Heat-bath dynamics of a binary source with two bits of memory

A doubly infinite stationary sequence of bits continues with a 1 after 00, 01, 10 and 11 with probabilities 2/3, 1/2, 2/3 and 2/3. At rate 1 each site is redrawn given all the others. Bound the generator's gap Δ in equilibrium.

All bounds are rounded outwards (lower ones down, upper ones up). The percentage width comes from the printed bounds.

Minus the generator is H = Σhᵢ, with projectors hᵢ = 1 − (conditional average over site i). In each context, with a dot for that site, the odds of 0:1 are
1:3 in 00·00 00·01 10·00 10·01
1:1 in 00·10 01·00 01·01 10·10
1:2 in 00·11 10·11 11·00 11·01
3:2 in 01·10
3:4 in 01·11 11·10
3:8 in 11·11

Path coupling gives Δ ≥ κ if a one-site difference between two copies always heals faster, by κ, than it spreads. It spreads to a neighbour at the difference of that neighbour's two flip rates. The worst contexts, one for each net rate:
context | healing rate | spreading rates at offsets −2,−1,1,2 | net
0010·1010 | 1 | 0, 1/14, 1/4, 6/35 | 71/140
0101·1011 | 1 | 6/35, 1/12, 1/12, 12/77 | 167/330
0000·0000 | 1 | 0, 1/4, 1/4, 0 | 1/2
0000·1010 | 1 | 0, 1/12, 1/4, 6/35 | 52/105
0101·1010 | 1 | 6/35, 1/12, 1/12, 6/35 | 103/210
So Δ ≥ 103/210. Taking each rate at its worst over all contexts, as Dobrushin does, leaves only 1 − 6/35 − 1/4 − 1/4 − 6/35 = 11/70.

On 2 free sites (in parentheses) between fixed ones, the slowest blocks of H are
00(00,01,10,11)00 (and 3 more with this spectrum): [[6,−3,−3,0], [−1,3,0,−2], [−1,0,3,−2], [0,−2,−2,4]]/4, eigenvalues 0, 3/4, 5/4, 2
00(00,01,10,11)10 (and 3 more with this spectrum): [[75,−30,−45,0], [−30,70,0,−40], [−15,0,39,−24], [0,−20,−36,56]]/60, characteristic polynomial x(x − 2)(120x² − 240x + 119), eigenvalues 0, (60 − √30)/60, (60 + √30)/60, 2
00(00,01,10,11)11 (and 3 more with this spectrum): [[119,−56,−63,0], [−28,84,0,−56], [−21,0,69,−48], [0,−28,−36,64]]/84, characteristic polynomial x(x − 2)(126x² − 252x + 125), eigenvalues 0, (42 − √14)/42, (42 + √14)/42, 2
01(00,01,10,11)10: [[14,−7,−7,0], [−7,15,0,−8], [−7,0,15,−8], [0,−6,−6,12]]/14, eigenvalues 0, 13/14, 15/14, 2

On 3 free sites, the slowest blocks of H are
00(000,001,010,011,100,101,110,111)00 (and 3 more with this spectrum): [[135,−45,−45,0,−45,0,0,0], [−15,90,0,−30,0,−45,0,0], [−15,0,75,−30,0,0,−30,0], [0,−30,−30,100,0,0,0,−40], [−15,0,0,0,90,−45,−30,0], [0,−15,0,0,−15,54,0,−24], [0,0,−30,0,−30,0,100,−40], [0,0,0,−20,0,−36,−20,76]]/60, characteristic polynomial x(x − 3)(12x² − 38x + 27)(480x⁴ − 2800x³ + 5812x² − 5059x + 1550), eigenvalues 0, 0.734, (19 − √37)/12, 1.15, 1.69, …
00(000,001,010,011,100,101,110,111)10 (and 3 more with this spectrum): [[840,−210,−315,0,−315,0,0,0], [−210,805,0,−280,0,−315,0,0], [−105,0,483,−168,0,0,−210,0], [0,−140,−252,672,0,0,0,−280], [−105,0,0,0,525,−210,−210,0], [0,−105,0,0,−210,555,0,−240], [0,0,−210,0,−210,0,660,−240], [0,0,0,−140,0,−180,−180,500]]/420, eigenvalues 0, 0.794, 0.973, 1.20, 1.82, …

A short certificate, checked exactly, is M = 0.5{h₁,h₂} + 0.5{h₂,h₃} + {h₁,h₃} + ΣᵢΣ_P aᵢ(P) Pᵢ ≥ 0, where h = ΣP, with one projector P for each context:
context | a₁, a₂, a₃ | 1 − Σa
00·00 | 0.05, 0.2, 0.09 | 0.66
00·01 | 0.15, 0.15, 0.04 | 0.66
00·10 | 0.2, 0.2, −0.06 | 0.66
00·11 | 0.27, 0.2, −0.13 | 0.66
01·00 | −0.06, 0.2, 0.2 | 0.66
01·01 | −0.03, 0.13, 0.24 | 0.66
01·10 | 0.16, 0.02, 0.16 | 0.66
01·11 | 0.24, −0.04, 0.14 | 0.66
10·00 | 0.05, 0.15, 0.14 | 0.66
10·01 | 0.2, −0.05, 0.19 | 0.66
10·10 | 0.24, 0.13, −0.03 | 0.66
10·11 | 0.2, 0.15, −0.01 | 0.66
11·00 | −0.12, 0.19, 0.27 | 0.66
11·01 | −0.02, 0.15, 0.21 | 0.66
11·10 | 0.14, −0.04, 0.24 | 0.66
11·11 | 0.22, −0.09, 0.21 | 0.66
The anticommutators have total weight 1 at each distance up to 2, as in H², and farther terms commute and have products ≥ 0. So the translates of M add up to at most H² − 0.66H, and Δ ≥ 0.66.

The transfer matrix on 00, 01, 10, 11 is [[2,4,0,0], [0,0,3,3], [2,4,0,0], [0,0,2,4]]/6. From (3x + 1)x(3x − 1)(x − 1) = 0 its top eigenvalue is 1, with left vector (1, 2, 2, 3) and right (1, 1, 1, 1). So P(000) = 1/24, P(001) = 1/12, P(010) = 1/8, P(011) = 1/8, P(100) = 1/12, P(101) = 1/6, P(110) = 1/8, P(111) = 1/4.

Upper bounds. A test function Σₓe^(ikx)uₓ gives Δ ≤ f/S, its Dirichlet form over its variance, per site. Below, [w] is 1 where the string w occurs and 0 elsewhere. For u = [0] at k = π, f sums probability × rate × |change|² over one direction of each move that contributes: 0(1→0)0 1/8 × 1/4 × 1; 0(1→0)10 1/24 × 1/2 × 1; 0(1→0)11 1/12 × 1/3 × 1; 01(1→0)0 1/24 × 1/2 × 1; 01(1→0)10 1/36 × 3/5 × 1; 01(1→0)11 1/18 × 3/7 × 1; 11(1→0)0 1/12 × 1/3 × 1; 11(1→0)10 1/18 × 3/7 × 1; 11(1→0)11 1/9 × 3/11 × 1. S is the Fourier sum of the covariances at all distances. The best few distinct bounds from each length of string, with k the best multiple of π/2 or π/3 for each u:
u | mean | covariance at distance 0, 1, … | k | S | f | Δ ≤
[0] | 3/8 | 15/64, −1/64, 5/192 | π | 21/64 | 0.223 | 0.680
[01] | 1/4 | 3/16, −1/16, 1/48 | π | 3/8 | 0.3203 | 0.855
[11] | 3/8 | 15/64, 7/64, 5/192 | 0 | 69/128 | 0.4756 | 0.883
[010] | 1/8 | 7/64, −1/64, 5/192 | π | 13/64 | 629/3360 | 0.922
[101] | 1/6 | 5/36, −1/36, 1/36 | π | 5/18 | 0.2288 | 0.824
[0101] | 1/12 | 11/144, −1/144, 1/48, −1/144 | π | 11/72 | 0.1742 | 1.15
Optimizing u on 3, 4, 5, 7, 9 sites (4, 8, 16, 64, 256 parameters, 0.4 s) gives Δ ≤ 0.67679, 0.67679, 0.67663, 0.67663, 0.67663 at k = π.

Lower bounds. Let εₘ be the least nonzero level of m consecutive terms with the worst fixed boundary. Terms more than 2 apart commute, so their products are ≥ 0, and ‖h‖ ≤ 1. Squaring the block and adding its translates, as Knabe did, then gives Δ ≥ (mεₘ − 2²)/(m − 2). Gosset and Mozgunov's weights j(m + 1 − j) on the terms give (225/196)(ε₈ − 8/15) at m = 8. More flexibly, a semidefinite program makes Σᵢⱼhᵢhⱼ/(m − |i − j|) − γΣhᵢ/m + Y⊗1 − 1⊗Y ≥ 0 on the block, where Y acts on the excited states of m − 1 terms, within each class of strings that they connect. Over all translates Y cancels and only distant products are missing, so H² ≥ γH and Δ ≥ γ.
m | largest matrix | εₘ ≥ | that boundary | Knabe | Gosset–Mozgunov | unknowns in Y | γ | seconds
3 | 8 | 0.7340 | 00…00 | none | none | 96 | 0.6714 | 0.05
4 | 16 | 0.7104 | 00…00 | none | none | 448 | 0.6728 | 0.2
5 | 32 | 0.7023 | 00…00 | none | none | 1920 | 0.67618 | 2
6 | 64 | 0.6964 | 00…00 | 0.0446 | none | – | not run | 0.02
7 | 128 | 0.6927 | 00…00 | 0.169 | 0.0576 | – | not run | 0.1
8 | 256 | 0.6901 | 00…00 | 0.253 | 0.179 | – | not run | 0.5

What mattered at m = 5. Each version of that inequality is limited by a worst block state (uncertified), whose products at distance 0, 1, … add up to about the best γ, in units of its energy. With Y = 0 it has 15.8, 21.7, 25.0, 21.7, 15.8% of its energy on successive terms (averaged over degenerate states), whereas Y forces equal shares.
version | % of its energy in the leading contexts | products by distance | γ
Y = 0 | 01·10: 12, 00·10: 8, 01·00: 8, 01·01: 7, the rest: 65 | 1.000, −0.212, −0.213, ≈0, ≈0 | 0.575
no products beyond distance 2 | 01·11: 11, 11·10: 11, 01·10: 11, 11·11: 10, the rest: 57 | 1.000, −0.121, −0.205 | 0.6734
full | 11·11: 11, 01·11: 11, 11·10: 11, 01·10: 10, the rest: 57 | 1.000, −0.119, −0.205, ≈0, 0.0004 | 0.67618

So 0.67618 ≤ Δ ≤ 0.67663, a width of 0.067% of the upper bound.